Temple and Lehmann bounds for a power plus a logarithm in the p wave

In the continuum in three dimensions, H = −∇² + V(r) (ħ = 1, mass ½), with V(r) = r + 15 ln r. Bound the lowest level E with ℓ = 1, using N-term polynomials in r times r² e^(−3r) or in r² times r² e^(−1.5r²) as reduced radial functions. Errors are relative to the kinetic energy.

Bounds are rounded outwards (lower ones down, upper ones up), and Temple's parameter ρ is rounded down. Errors and the gap come from the printed numbers.

Temple's bound, E ≥ ⟨H⟩ − σ²/(ρ − ⟨H⟩) with σ² = ⟨H²⟩ − ⟨H⟩², follows from (H − E)(H − ρ) ≥ 0. It needs a ρ above ⟨H⟩ and no higher than the rest of this sector's spectrum. Interval arithmetic shows V + 2/r² ≥ 17.681 + 0.587301/sinh²(0.74r) − 27.31231664 sech²(0.74r). That Pöschl–Teller potential, a constant plus α²s(s − 1)/sinh²(αr) − α²b(b + 1) sech²(αr) with α = 0.74, s = 1.65 and b = 6.58, adds −α²(b − s − 2n)² to that constant for n nodes. It therefore has its second level at 17.681 − (0.74·2.93)² ≈ 12.980, so take ρ = 12.9. For reference, node counting gives 5.16614337 < E < 5.16614339, with a kinetic energy near 7.92. The tables give the N-term Ritz upper bound, that state's variance and Temple bound, and Lehmann's lower bound. Brackets give errors from the middle of the node count's interval.

For u = r² e^(−3r), Hu/u = 12/r − 9 + r + 15 ln r. ⟨1/r⟩ = 3/2 = 1.5, ⟨r⟩ = 5/6 ≈ 0.8333333 and ⟨ln r⟩ ≈ −0.2856418, so ⟨H⟩ ≈ 5.54871. The square is 144/r² − 216/r + 105 − 18r + r² + 225 ln²(r) + 360 ln(r)/r − 270 ln r + 30r ln r, so ⟨H²⟩ ≈ 432.0000 − 324.0000 + 105.0000 − 15.0000 + 0.8333 + 68.1557 − 289.2466 + 77.1233 − 2.1410 ≈ 52.725 and σ² ≈ 21.937. Temple subtracts 21.937/7.3513 ≈ 2.984.
With u normalized and ru added, the matrices of 1, H and H² are S ≈ [[1, 0.833333], [0.833333, 0.833333]], H ≈ [[5.54871, 4.26281], [4.26281, 5.48503]] and G ≈ [[52.7247, 14.8095], [14.8095, 46.6878]]. From the unrounded entries, Ritz's equation is λ² − 21.6307λ + 88.2956 ≈ 0. Lehmann's bound, the best Temple bound in the span, is the root below ρ of det(G − ρH − λ(H − ρS)), here λ² − 72.5350λ + 343.475 ≈ 0.
N | Ritz | its σ² | its Temple bound | Lehmann
1 | 5.55 (4.8%) | 21.94 | 2.56 (33%) | 2.56 (33%)
2 | 5.47 (3.8%) | 11.82 | 3.87 (16%) | 5.092 (0.94%)
3 | 5.1893 (0.29%) | 0.513 | 5.122 (0.56%) | 5.153 (0.17%)
4 | 5.1685 (0.030%) | 0.334 | 5.125 (0.52%) | 5.156 (0.13%)
6 | 5.16635 (0.0026%) | 0.0121 | 5.1647 (0.018%) | 5.16557 (0.0072%)
8 | 5.1661506 (0.000091%) | 0.00245 | 5.16583 (0.0040%) | 5.16603 (0.0014%)
At N = 8 (0.2 s), the Ritz state's innermost 1% of probability carries 89% of σ², and its outermost 1% carries 2%. The node count's ρ = 13.43 would take Lehmann's bound to 5.166072 (0.00090%).

For u = r² e^(−1.5r²), Hu/u = 15 + r − 9r² + 15 ln r. ⟨r⟩ = 8√3/(9√π) ≈ 0.868627, ⟨r²⟩ = 5/6 ≈ 0.833333 and ⟨ln r⟩ ≈ −0.197728, so ⟨H⟩ ≈ 5.40271. The square is 225 + 30r − 269r² − 18r³ + 81r⁴ + 225 ln²(r) + 450 ln r + 30r ln r − 270r² ln r, so ⟨H²⟩ ≈ 225.000 + 26.059 − 224.167 − 15.635 + 78.750 + 36.379 − 88.978 − 2.291 − 0.511 ≈ 34.606 and σ² ≈ 5.417. Temple subtracts 5.417/7.497 ≈ 0.7226.
Adding r²u gives S ≈ [[1, 0.833333], [0.833333, 0.972222]], H ≈ [[5.40271, 4.64703], [4.64703, 8.0663]] and G ≈ [[34.6064, 31.3405], [31.3405, 91.56]]. From the unrounded entries, Ritz's equation is λ² − 20.0660λ + 79.1461 ≈ 0. Lehmann's is λ² − 26.6572λ + 102.857 ≈ 0.
N | Ritz | its σ² | its Temple bound | Lehmann
1 | 5.41 (3.1%) | 5.42 | 4.68 (6.1%) | 4.68 (6.1%)
2 | 5.395 (2.9%) | 5.39 | 4.67 (6.3%) | 4.68 (6.1%)
3 | 5.211 (0.57%) | 2.11 | 4.93 (3.0%) | 5.00 (2.1%)
4 | 5.198 (0.40%) | 1.67 | 4.98 (2.4%) | 5.01 (2.0%)
6 | 5.1749 (0.11%) | 0.737 | 5.079 (1.1%) | 5.092 (0.94%)
8 | 5.1696 (0.044%) | 0.392 | 5.118 (0.61%) | 5.124 (0.53%)
At N = 8 (0.9 s), the Ritz state's innermost 1% of probability carries 58% of σ², and its outermost 1% carries 5%.

With ρ = 12.9, the tables give at best 5.16603 ≤ E ≤ 5.1661506, a gap of 0.0015%.